Local-energy lower bounds in the ³S sector of the two-electron ion with Z = 0.9

Two electrons move in continuous space around a fixed nucleus of charge 0.9. In atomic units,
H = p₁²/2 + p₂²/2 − 0.9/r₁ − 0.9/r₂ + 1/r₁₂.
The ³S sector has L = 0, even parity and antisymmetry in the positions of 1 and 2. Its continuum starts at E∞ = −0.405, the 1s energy of the one-electron ion. Bound the bottom E₁ of its spectrum from below without knowing any higher level, with gaps relative to |E∞|.

Bounds are rounded outwards (lower ones down, upper ones up). Gaps come from the printed numbers, as does the final percentage, which is rounded up.

Barta's inequality. Exchange symmetry forces a node on r₁ = r₂. Take φ = N exp(−S) with N = (r₂² − r₁²), which needn't be normalizable. Writing ψ = φf gives ⟨H⟩ = ∫ |φ|² Σᵢ|∇ᵢf|²/(2mᵢ) + ⟨Hφ/φ⟩, so E₁ is at least the infimum of the local energy Hφ/φ = V + Σᵢ(ΔᵢS − |∇ᵢS|² + 2∇ᵢS·∇ᵢN/N)/(2mᵢ), as the kinetic energy annihilates N. The poles of the potential V cancel if S's slope in each distance is exactly that pair's reduced mass times its attraction, divided by 1 plus the order of N's zero where that pair meets, here 1 × 0.9 and −0.5 × 1/2. That gives S₀ = 0.9r₁ + 0.9r₂ − 0.25r₁₂ and, with θᵢ the angle at particle i,
Hφ/φ = −0.8725 + 0.225 cos θ₁ + 0.225 cos θ₂ + 1.8/(r₁ + r₂),
whose last term is positive and vanishes far out. The rest is least on a straight line, since a stationary triangle would need all three cosines' coefficients to share a strict sign. With particle 1, 2 or 3 in the middle it is −0.8725, −0.8725 or −0.4225, so E₁ ≥ −0.8725. Dropping the repulsion gives −0.50625, which is better. From above, 142 Hylleraas terms reach only −0.40484476, so the bound is E₁ ≤ E∞ ≤ −0.40500000.

Cubic corrections. Take S = S₀ + P/(ℓ² + r₁² + r₂²) with ℓ = 6, where the cubic P leaves those slopes unchanged wherever two particles meet. Hφ/φ is concave in P, so the best P solves a convex problem. Its terms were dropped one at a time, always the one least missed on a sample of triangles. The table admits them in the reverse order, and gives the best bound so far:
term added | E₁ ≥ | gap/|E∞|
(r₁ + r₂)(r₁r₂ − r₁₂²) | −0.759 | 0.87
(r₁³ + r₂³) | −0.542 | 0.34
r₁₂³ | −0.524 | 0.29
(r₁² + r₂²) | −0.508 | 0.25
[r₁r₂(r₁ + r₂ − r₁₂) + r₁₂(r₁² + r₂²)/2] | −0.5019 | 0.24
r₁₂² | −0.5011 | 0.24
With all the terms, ℓ = 2 gives −0.517, ℓ = 10 gives −0.5022 and ℓ = 30 gives −0.525.

Certificates. Clearing denominators turns Hφ/φ − E into a polynomial of degree 12, and its Bernstein coefficients are checked to be nonnegative on boxes of size and shape that cover all triangles, however large. With P's coefficients rounded, which can cost a little,
P = −0.13(r₁ + r₂)(r₁r₂ − r₁₂²) proves E₁ ≥ −0.761;
P = −0.39(r₁³ + r₂³) − 0.099(r₁ + r₂)(r₁r₂ − r₁₂²) proves E₁ ≥ −0.543;
P = 3.26(r₁² + r₂²) − 0.53(r₁³ + r₂³) − 0.0666r₁₂³ − 0.186(r₁ + r₂)(r₁r₂ − r₁₂²) proves E₁ ≥ −0.508. On a few triangles, the local energy of S₀ compares as follows with that for the last P, whose three parts use the unrounded slopes:
r₁, r₂, r₁₂ | Hφ/φ for S₀ | S's three slopes | V | terms linear in S | quadratic term | Hφ/φ
2, 4, 2 | −0.57 | 0.898, 0.802, −0.185 | −0.175 | 0.463 | −0.777 | −0.489
2, 4, 4 | −0.32 | 0.926, 0.817, −0.148 | −0.43 | 0.70 | −0.64 | −0.37
2, 4, 6 | −0.12 | 0.977, 0.853, −0.139 | −0.51 | 0.80 | −0.60 | −0.31
2, 10, 12 | −0.27 | 0.960, 0.397, −0.0729 | −0.46 | 0.54 | −0.45 | −0.37
4, 20, 20 | −0.55 | 0.915, 0.269, −0.0318 | −0.22 | 0.24 | −0.44 | −0.42
12, 16, 20 | −0.49 | 0.608, 0.359, 0.0445 | −0.08 | 0.03 | −0.28 | −0.33

What holds the cubic bound down at ℓ = 6. The dual optimum (uncertified) is a distribution over the triangles where Hφ/φ is least, here with r₁ ≤ r₂. Each row merges nearby triangles and shows the heaviest:
weight | r₁, r₂, r₁₂
56% | infinitely large, as ≈ 0 : 1.00 : 1.00 (flat)
44% | infinitely large, as 0.21 : 0.79 : 1.00 (flat)
< 1% | all others

Higher degrees. Take S = S₀ + P/(ℓ² + r₁² + r₂²)ⁿ, with P of degree 2n + 1 and ℓ from a coarse scan:
n | coefficients | ℓ | E₁ ≥ | gap/|E∞| | seconds
1 | 6 | 6 | −0.5011 | 0.24 | 0.5
2 | 23 | 10 | −0.405421 | 0.0010 | 3
3 | 55 | 20 | −0.40500406 | 1.0e-5 | 5
At n = 3 the search stopped at its tolerance, 1e-5 of the energy.
So −0.40500406 ≤ E₁ ≤ −0.40500000. That doesn't decide whether the outer electron binds, but any binding is under 0.0011% of |E∞|.